Bose–Bose mixture on the cross-linked ladder at filling 1/2 + 1/4

Each site of the infinite cross-linked ladder (two legs, with both diagonals in every square) holds any number of bosons a and b, with n = n_a + n_b. A site has 2 leg bonds, 1 rung bond and 2 diagonal bonds.
H = −Σ_leg K_ij − 2 Σ_rung K_ij − 2 Σ_diagonal K_ij + Σ u_i, with K_ij = a_i†a_j + b_i†b_j + h.c. and u = 20n_a(n_a − 1) + 20n_b(n_b − 1) − 20n_a n_b.
Bound e, the lowest energy per site at mean density ⟨n_a⟩ = 1/2 and ⟨n_b⟩ = 1/4.

Bounds and percentage ranges are rounded outwards (lower ends down, upper ends up). Gaps and other percentages come from the printed numbers.

Anderson's bound writes H as a sum of overlapping cluster Hamiltonians h, each at least its lowest level. A chemical potential handles the density: replacing u by v = u + 5.5n_a + 20.9n_b shifts e by 7.975. Each h conserves N = Σ n, so small N can be diagonalized (levels at or near the minimum are rounded down, to certified floors). For the tail of large N, h is bounded by a sum of one-site floors, since ±K_ij ≤ n_i + n_j, and minimizing over the composition gives u ≥ 5n² − 20n. Of the coefficients of n_a and n_b, the lower is used for n.
A leg bond has h = −K₁₂ + (1/8)(v₁ + v₂). On |a, b⟩, |ab, 0⟩ (symmetrized) it is [3.3, −2; −2, 0.8]. For N = 0…8 the lowest levels, with their (N_a, N_b), are 0, −0.3126 (1, 0), −0.308 (1, 1), −0.3127 (2, 1), 0.164 (2, 2), 1.749 (3, 2), 3.903 (3, 3), 6.369 (4, 3), 9.468 (4, 4). For whole n the floor is 0.625n² − 2.8125n ≥ 3n − 13.4375 on each end, so h ≥ 3N − 26.875, which is at least 0.125 from N = 9 on.
A rung bond has 2 times the h of a leg bond.
A diagonal bond has 2 times the h of a leg bond.
So e ≥ −7.975 − 0.3127 + 1/2 × (−0.6254) − 0.6254 ≥ −9.226.

Trial states bound e from above. The best Gutzwiller product of one-site states that was found has probabilities P(0), P(1), … ≈ 0.477, 0.308, 0.203, 0.012, <0.001, … with |⟨a⟩| = 0.56 and |⟨b⟩| = 0.41. From its unrounded amplitudes, on-site energy −3.7726 and hopping −3.8246 give e ≤ −7.597. Products of clusters of 2 sites, holding 1/2 of the diagonal bonds, give −7.653. Matrix-product states of bond dimension 2, 4 and 8 give −7.823, −7.891 and −7.946.

In the table, a cluster's bonds first have equal weights within a class, each with its share of its ends. Then each u, n_a, n_b and bond gets its own weight. The chemical potential is optimized for every entry. Sectors up to the listed N (lower for a row's smaller clusters) are certified one by one, on symmetric states, which hold the lowest level by Perron–Frobenius. Gaps from the reweighted bounds to −7.946 are relative to T = 4.10, the size of the hopping energy in the matrix-product state.
clusters | sites | N ≤ | states in the largest sector | e ≥ (equal) | e ≥ (reweighted) | gap | seconds
bonds | 2, 2, 2 | 18 | 50 | −9.217 | −9.217 | 31% | 3
pairs of adjacent bonds of one class + rung bonds | 3, 3, 2 | 14 | 656 | −8.981 | −8.878 | 23% | 8
triangles | 3 | 14 | 1296 | −8.728 | −8.726 | 19% | 4

For the triangles, leaving the weights of n or of u unoptimized gives −8.727 or −8.726. With all weights free, also making equivalent sites agree on every P(n) up to n = 4 gives −8.725. At the reweighted optimum (−8.726) the 3-site cluster has N = 1, 2 and 3 with weights 0.25, 0.25 and 0.50, and P(n) ≈ 0.468, 0.322, 0.202, 0.008, <0.001, … on a site of degree 2, against 0.477, 0.308, 0.204, 0.011, <0.001, … in the matrix-product state. Thus −8.725 ≤ e ≤ −7.946, and the Gutzwiller bound is too high by 8.5% to 28% of T.

With the hopping scaled by s, using reweighted bonds:
s | e ≥ | Gutzwiller e ≤
1/4 | −5.693 | −5.427
1/2 | −6.702 | −5.987
3/4 | −7.906 | −6.711
5/4 | −10.591 | −8.610
3/2 | −12.001 | −9.717
2 | −14.882 | −12.117
As e is concave in s, the true hopping energy at s = 1 is at least (−14.882 + 7.946)/1 = −6.936 and at most (−7.946 + 5.693)/0.75 = −3.004.